Contact wells on a ring

(a) A particle on a ring of length 6 has H = −d²/dx² − Σgᵢδ(x − xᵢ) (ħ²/2m = 1), with g = (1, 1, −3/2, 1/2) at the points 0, 1, 3, 5. Enclose the lowest energy E₀.
(b) As in (a), with g = (1, 1, −3/2, 3/2).
(c) As in (a), with g = (1, 1, −3/2, 3).

Bounds are rounded outwards (lower ones down, upper ones up). Gaps and percentages come from the rounded numbers as printed.

(a) At fixed values v on the wells, the least ∫(ψ′² + κ²ψ²) is κv·Mv. A stretch of length L adds coth κL to M's diagonal at both ends and −1/sinh κL between them. So E₀ ≥ −κ² exactly when κM − diag g ≥ 0, and as no off-diagonal entry is positive it is enough that κ(Mv)ᵢ ≥ gᵢvᵢ for one positive v. Rational e^κ makes M rational.

κ = ln 3 gives (coth, 1/sinh) = (5/4, 3/4) for L = 1 and (41/40, 9/40) for L = 2. With v = (1, 1, 1, 1),
  ln 3 ≥ 1, as (Mv)₁ = 5/2 − 3/4 − 3/4 = 1
  (13/10) ln 3 ≥ 1, as (Mv)₂ = −3/4 + 91/40 − 9/40 = 13/10
  (8/5) ln 3 ≥ −3/2, as (Mv)₃ = −9/40 + 41/20 − 9/40 = 8/5
  (13/10) ln 3 ≥ 1/2, as (Mv)₄ = −3/4 − 9/40 + 91/40 = 13/10
so E₀ ≥ −ln²3 > −1.207.

κ = ln(11/5) gives (coth, 1/sinh) = (73/48, 55/48) for L = 1 and (7633/7008, 3025/7008) for L = 2. With v = (24, 22, 4, 15),
  (1469/48) ln(11/5) ≥ 24, as (Mv)₁ = 73 − 605/24 − 275/16 = 1469/48
  (98791/3504) ln(11/5) ≥ 22, as (Mv)₂ = −55/2 + 67067/1168 − 3025/1752 = 98791/3504
  −(50861/7008) ln(11/5) ≥ −6, as (Mv)₃ = −33275/3504 + 7633/876 − 15125/2336 = −50861/7008
  (69545/7008) ln(11/5) ≥ 15/2, as (Mv)₄ = −55/2 − 3025/1752 + 91455/2336 = 69545/7008
so E₀ ≥ −ln²(11/5) > −0.622.

κ = ln 2 gives (coth, 1/sinh) = (5/3, 4/3) for L = 1 and (17/15, 8/15) for L = 2. Then v = (1, 1, 0, 1) has Mv = (2/3, 22/15, −16/15, 22/15), and κv·Mv = (2/3 + 22/15 + 22/15) ln 2 < 1 + 1 + 1/2 = Σgv². So E₀ ≤ −ln²2 < −0.480.

So −0.622 ≤ E₀ ≤ −0.480, a gap of 23% of |E₀|. Numerically (uncertified) E₀ ≈ −0.6105. On the same scale the lower bounds −1.207 and −0.622 miss it by 98% and 1.9%, and the upper by 21%.

(b) κ = ln(7/2) gives (coth, 1/sinh) = (53/45, 28/45) for L = 1 and (2417/2385, 392/2385) for L = 2. With v = (1, 1, 1, 1),
  (10/9) ln(7/2) ≥ 1, as (Mv)₁ = 106/45 − 28/45 − 28/45 = 10/9
  (670/477) ln(7/2) ≥ 1, as (Mv)₂ = −28/45 + 1742/795 − 392/2385 = 670/477
  (90/53) ln(7/2) ≥ −3/2, as (Mv)₃ = −392/2385 + 4834/2385 − 392/2385 = 90/53
  (670/477) ln(7/2) ≥ 3/2, as (Mv)₄ = −28/45 − 392/2385 + 1742/795 = 670/477
so E₀ ≥ −ln²(7/2) > −1.570.

κ = ln(8/3) gives (coth, 1/sinh) = (73/55, 48/55) for L = 1 and (4177/4015, 1152/4015) for L = 2. With v = (13, 9, 2, 15),
  (746/55) ln(8/3) ≥ 13, as (Mv)₁ = 1898/55 − 432/55 − 144/11 = 746/55
  (37698/4015) ln(8/3) ≥ 9, as (Mv)₂ = −624/55 + 85554/4015 − 2304/4015 = 37698/4015
  −(2188/803) ln(8/3) ≥ −3, as (Mv)₃ = −10368/4015 + 16708/4015 − 3456/803 = −2188/803
  (94734/4015) ln(8/3) ≥ 45/2, as (Mv)₄ = −624/55 − 2304/4015 + 28518/803 = 94734/4015
so E₀ ≥ −ln²(8/3) > −0.963.

κ = ln(5/2) gives (coth, 1/sinh) = (29/21, 20/21) for L = 1 and (641/609, 200/609) for L = 2. Then v = (1, 1, 0, 1) has Mv = (6/7, 902/609, −400/609, 902/609), and κv·Mv = (6/7 + 902/609 + 902/609) ln(5/2) < 1 + 1 + 3/2 = Σgv². So E₀ ≤ −ln²(5/2) < −0.839.

So −0.963 ≤ E₀ ≤ −0.839, a gap of 13% of |E₀|. Numerically (uncertified) E₀ ≈ −0.9247. On the same scale the lower bounds −1.570 and −0.963 miss it by 70% and 4.1%, and the upper by 9.3%.

(c) κ = ln 7 gives (coth, 1/sinh) = (25/24, 7/24) for L = 1 and (1201/1200, 49/1200) for L = 2. With v = (1, 1, 1, 1),
  (3/2) ln 7 ≥ 1, as (Mv)₁ = 25/12 − 7/24 − 7/24 = 3/2
  (171/100) ln 7 ≥ 1, as (Mv)₂ = −7/24 + 817/400 − 49/1200 = 171/100
  (48/25) ln 7 ≥ −3/2, as (Mv)₃ = −49/1200 + 1201/600 − 49/1200 = 48/25
  (171/100) ln 7 ≥ 3, as (Mv)₄ = −7/24 − 49/1200 + 817/400 = 171/100
so E₀ ≥ −ln²7 > −3.79.

κ = ln 5 gives (coth, 1/sinh) = (13/12, 5/12) for L = 1 and (313/312, 25/312) for L = 2. With v = (2, 1, 1, 5),
  (11/6) ln 5 ≥ 2, as (Mv)₁ = 13/3 − 5/12 − 25/12 = 11/6
  (61/52) ln 5 ≥ 1, as (Mv)₂ = −5/6 + 217/104 − 25/312 = 61/52
  (119/78) ln 5 ≥ −3/2, as (Mv)₃ = −25/312 + 313/156 − 125/312 = 119/78
  (495/52) ln 5 ≥ 15, as (Mv)₄ = −5/6 − 25/312 + 1085/104 = 495/52
so E₀ ≥ −ln²5 > −2.60.

κ = ln(9/2) gives (coth, 1/sinh) = (85/77, 36/77) for L = 1 and (6577/6545, 648/6545) for L = 2. Then v = (1, 0, 0, 3) has Mv = (62/77, −36/77, −1944/6545, 498/85), and κv·Mv = (62/77 + 1494/85) ln(9/2) < 1 + 27 = Σgv². So E₀ ≤ −ln²(9/2) < −2.26.

So −2.60 ≤ E₀ ≤ −2.26, a gap of 14% of |E₀|. Numerically (uncertified) E₀ ≈ −2.360. On the same scale the lower bounds −3.79 and −2.60 miss it by 61% and 10%, and the upper by 4.2%.